When does the tail ln(r)/r⁶ outside a hard core first bind in the d wave? Pointwise and averaged bounds

Take H = −∇² − g v(r) (ħ = 1, mass ½) in the continuum in three dimensions, with v(r) = ln(r)/r⁶ outside a hard core at r = 1, where the wavefunction vanishes. Bound states with ℓ = 2 appear at g = g₁, g₂, …. Write the radial function at zero energy as f/r³, and bound g₁ by iterating from f₀ = 1 − 1/r. Compare the start 1 − 1/r⁴, and the case of ℓ = 3.

Bounds are rounded outwards (lower ones down, upper ones up), and Temple's parameter ρ is rounded down. Errors and gaps come from the printed numbers.

Let h = Gf be the bounded solution of −h″ + 4h′/r = v f with h(1) = 0. G has a positive kernel and eigenvalues 1/gⱼ, so g₁ lies between the extremes of f/Gf for any positive f (Collatz–Wielandt). Put fₙ₊₁ = Gfₙ.

v f₀ = ln(r)/r⁶ − ln(r)/r⁷
f₁ = 653/162000 − 13/(1296r⁴) − ln(r)/(36r⁴) + 3/(500r⁵) + ln(r)/(50r⁵)
f₀/f₁ has an interior minimum just above 176 at r ≈ 2.2, and has its maximum, from the slopes, 1/(19/8100) = 8100/19 ≈ 426.32 at r = 1. Then f₂, f₃ and f₄ are found in the same way, but not written out.

G is symmetric, so aᵢ₊ⱼ = ∫₁^∞ v fᵢ fⱼ dr/r⁴ depends only on i + j, and each aₖ/aₖ₊₁ is a Rayleigh quotient above g₁.
a₀ = 1/81 − 1/50 + 1/121 = 299/490050 ≈ 0.0006101418
a₁ ≈ 2.908938×10⁻⁶, a₀/a₁ ≈ 209.7473
a₂ ≈ 1.417851×10⁻⁸, a₁/a₂ ≈ 205.1653
a₃ ≈ 6.952225×10⁻¹¹, a₂/a₃ ≈ 203.9420
a₄ ≈ 3.415199×10⁻¹³, a₃/a₄ ≈ 203.5672

Temple's inequality needs a number ρ ≤ g₂. Here Tr G = ∫₁^∞ r v (1 − 1/r⁵) dr/5 = 13/1296 ≈ 0.010031, so g₁ ≤ a₁/a₂ ≤ 205.2 gives g₂ ≥ 1/(13/1296 − 1/205.2) ≥ 193, which is no use, being below g₁. Likewise Tr G² = 52361/1845058176 ≈ 0.000028379 gives g₂ ≥ 464. With ρ = 464, g₁ ≥ (ρaₖ₊₁ − aₖ)/(ρaₖ₊₂ − aₖ₊₁) if the numerator is positive, and k = 0 gives about 0.000739605/(3.66989×10⁻⁶). The row for fₙ gives the extremes of fₙ₋₁/fₙ, and then Temple's lower and Rayleigh's upper bound from the unrounded moments up to a₂ₙ, each pair with its relative gap.

iterate | least ratio | greatest | gap/g₁ | Temple | Rayleigh | gap/g₁
f₁ | 176 | 427 | 123% | 201.5 | 205.2 | 1.8%
f₂ | 190 | 228 | 19% | 203.27 | 203.57 | 0.15%
f₃ | 197.1 | 209.5 | 6.1% | 203.371 | 203.404 | 0.016%
f₄ | 200.8 | 205.3 | 2.2% | 203.3805 | 203.3845 | 0.0020%

A validated node count gives 203.38181 < g₁ < 203.38182, and g₂ ≈ 584.8. Measured from the middle of that interval, the last step divided the least ratio's error by 2.4 and Rayleigh's by 8.3. Knowing g₂ ≥ 584 would raise Temple's bound at f₂ to 203.366, and cut its error from 0.055% to 0.0078%.

Starting instead from f₀ = 1 − 1/r⁴:
v f₀ = ln(r)/r⁶ − ln(r)/r¹⁰
f₁ = 7087/876096 − 13/(1296r⁴) − ln(r)/(36r⁴) + 21/(10816r⁸) + ln(r)/(104r⁸)
f₀/f₁ has its minimum 1/(7087/876096) = 876096/7087 ≈ 123.62 at r = ∞, and has its maximum, from the slopes, 4/(88/13689) = 13689/22 ≈ 622.23 at r = 1. Then f₂ is found in the same way, but not written out.
a₀ = 1/81 − 2/169 + 1/289 = 15712/3956121 ≈ 0.003971567
a₁ ≈ 0.000017531012, a₀/a₁ ≈ 226.5452
a₂ ≈ 8.3421885×10⁻⁸, a₁/a₂ ≈ 210.1488
So a₁/a₂ gives g₁ ≤ 210.2, an error of 3.4% instead of 0.89%, and f₁/f₂ lies between 169 and 249, a gap of 39% instead of 19%.

For ℓ = 3, the radial function is f/r⁴, −h″ + 6h′/r = v f with h(1) = 0, and aᵢ₊ⱼ = ∫₁^∞ v fᵢ fⱼ dr/r⁶. From f₀ = 1 − 1/r:
v f₀ = ln(r)/r⁶ − ln(r)/r⁷
f₁ = 659/217800 − 15/(1936r⁴) − ln(r)/(44r⁴) + 17/(3600r⁵) + ln(r)/(60r⁵)
f₀/f₁ has an interior minimum just above 239 at r ≈ 2.3, and has its maximum, from the slopes, 1/(23/17424) = 17424/23 ≈ 757.57 at r = 1. Then f₂ is found in the same way, but not written out.
a₀ = 1/121 − 1/72 + 1/169 = 431/1472328 ≈ 0.0002927337
a₁ ≈ 9.1299896×10⁻⁷, a₀/a₁ ≈ 320.6287
a₂ ≈ 2.9661174×10⁻⁹, a₁/a₂ ≈ 307.8094
a₃ ≈ 9.7627057×10⁻¹², a₂/a₃ ≈ 303.8212
a₄ ≈ 3.2284042×10⁻¹⁴, a₃/a₄ ≈ 302.4004
Tr G² = 87049/6324912000 ≈ 0.000013763 and g₁ ≤ a₁/a₂ ≤ 307.9 allow ρ = 557. Temple's quotient at f₂ is about (2.47171×10⁻⁹)/(8.21951×10⁻¹²), so the moments give 300.71 ≤ g₁ ≤ 302.41, while f₁/f₂ lies between 265 and 359. These gaps are 0.56% and 31% of the node count's g₁ ≈ 301.5.